Exact dimer ground states of a spin-½ chain with two dimers per cell

Each cell n ∈ ℤ has spins aₙ, bₙ, cₙ and dₙ of length ½ (ħ = 1), in that order. With Tₙ = aₙ + bₙ and Uₙ = cₙ + dₙ,

H = D + λV, D = Σₙ [0.5 Tₙ² + Uₙ²], V = Σₙ [cₙ·Tₙ₊₁ + bₙ·Uₙ − aₙ₊₁·Uₙ].

Singlets on these dimers have energy 0. Bracket the range −λ₋ ≤ λ ≤ λ₊ in which no state is lower.

Bounds are rounded outwards (lower ones down, upper ones up), but values after ≈ are rounded to the nearest. Percentages come from the printed bounds.

If C is a spin, or a sum of spins, outside a dimer of total spin T, and has length at most ℓ, then −r T²/2 ≤ C·T ≤ ℓ T²/2, with r = 1 for ℓ = ½ and ℓ + 1 otherwise, the triplet being the worst case. H ≥ 0 as long as each dimer's term in D pays for its terms in λV.

For λ > 0, the terms of V, grouped by dimer, obey cₙ₋₁·Tₙ ≥ −Tₙ²/2 and bₙ·Uₙ − aₙ₊₁·Uₙ ≥ −(1 + 1/2) Uₙ²/2, so λ₊ ≥ 1. H is also the sum of the translates of

0.5 T₂² + 0.475 U₁² + 0.525 U₂² + λ[c₁·T₂ + b₂·U₂ − a₂·U₁],

which on c₁…d₂ first turns negative at |λ| = 1.5279 for total spin 0, 1.3784 for 1 and 1.6851 for 2 (and no sooner for any other), so λ₊ ≥ 1.378.

Any state with ⟨λV⟩ < 0 wins once |λ| > ⟨D⟩/|⟨V⟩|. Trial states that gained little or nothing are left out. As a product state that repeats every two cells, couple a₁ + d₁ (spin 1) with b₁ to total spin ½, pointing up, so that, for example, ⟨a₁·b₁⟩ = −1/2, ⟨aᶻ₁⟩ = 1/3 and ⟨bᶻ₁⟩ = −1/6; couple c₁ with b₂ to a singlet, so that ⟨c₁·b₂⟩ = −3/4; likewise c₂ with d₂; point a₂ up. Per cell this has ⟨D⟩ = 5/4 and ⟨V⟩ = −17/24, so λ₊ ≤ 30/17 ≈ 1.7647. The best state of a finite run, with singlets elsewhere, gives λ₊ ≤ 1.5880 on a₁…b₂ (total spin 1), 1.5122 on c₁…b₃ (1), 1.4966 on a₁…b₃ (1) and 1.4925 on c₁…b₄ (1). Matrix-product states of bond dimension χ give λ₊ ≤ 1.01634/0.68197 ≤ 1.4904 (χ = 16). The shares printed above for c₁…d₂ are rounded, so its optimized bound below is higher. Sharing each term among its copies in a cluster, equally or optimally, gives these lower bounds on λ₊:

best cluster tried of each length | equal shares | optimized | short of 1.4904 by | time
b₁…b₂ | 1.302 | 1.302 | 13% | 0.02 s
c₁…d₂ | 1.352 | 1.383 | 7.2% | 0.02 s
b₁…d₂ | 1.041 | 1.402 | 5.9% | 0.02 s
c₁…b₃ | 1.053 | 1.415 | 5.1% | 0.04 s
b₁…b₃ | 1.302 | 1.424 | 4.5% | 0.06 s
c₁…d₃ | 1.183 | 1.442 | 3.2% | 0.2 s
b₁…d₃ | 1.149 | 1.446 | 3.0% | 0.6 s
c₁…b₄ | 1.241 | 1.451 | 2.6% | 3 s

So 1.451 ≤ λ₊ ≤ 1.4904. The lower bound comes from the row c₁…b₄, and the upper from the state with χ = 16, by separate certificates that are not printed.

For λ < 0, the terms of −V, grouped by dimer, obey −cₙ₋₁·Tₙ ≥ −(1/2) Tₙ²/2 and aₙ₊₁·Uₙ − bₙ·Uₙ ≥ −(1 + 1/2) Uₙ²/2, so λ₋ ≥ 4/3. H is also the sum of the translates of

0.5 T₂² + U₁² + λ[c₁·T₂ + b₁·U₁ − a₂·U₁],

which on b₁…b₂ first turns negative at |λ| = 2.3028 for total spin ½, 1.6163 for 3/2 and 6.0000 for 5/2, so λ₋ ≥ 1.616.

As a product state that repeats every cell, couple d₁ with a₂ to a singlet, so that ⟨d₁·a₂⟩ = −3/4; point b₁, c₁ up. Per cell this has ⟨D⟩ = 9/4 and ⟨V⟩ = 5/4, so λ₋ ≤ 9/5. Finite runs give λ₋ ≤ 1.7570 on a₁…b₂ (total spin 1), 1.7123 on c₁…b₃ (1), 1.6871 on a₁…b₃ (2) and 1.6692 on c₁…b₄ (2). Matrix-product states give λ₋ ≤ 2.0321/1.2454 ≤ 1.6317 (χ = 4) and 1.9182/1.1825 ≤ 1.6222 (χ = 8). Clusters give these lower bounds on λ₋:

best cluster tried of each length | equal shares | optimized | short of 1.6222 by | time
b₁…b₂ | 1.6162 | 1.6162 | 0.37% | 0.01 s
b₁…c₂ | 1.6162 | 1.6162 | 0.37% | 0.02 s
a₁…c₂ | 1.298 | 1.6162 | 0.37% | 0.02 s
b₁…a₃ | 1.561 | 1.6173 | 0.30% | 0.04 s
b₁…b₃ | 1.6162 | 1.6196 | 0.16% | 0.07 s
b₁…c₃ | 1.6162 | 1.6196 | 0.16% | 0.1 s
a₁…c₃ | 1.426 | 1.6196 | 0.16% | 0.4 s
b₁…a₄ | 1.544 | 1.6200 | 0.14% | 4 s

So 1.62 ≤ λ₋ ≤ 1.6222. The lower bound comes from the row b₁…a₄, and the upper from the state with χ = 8, by separate certificates that are not printed.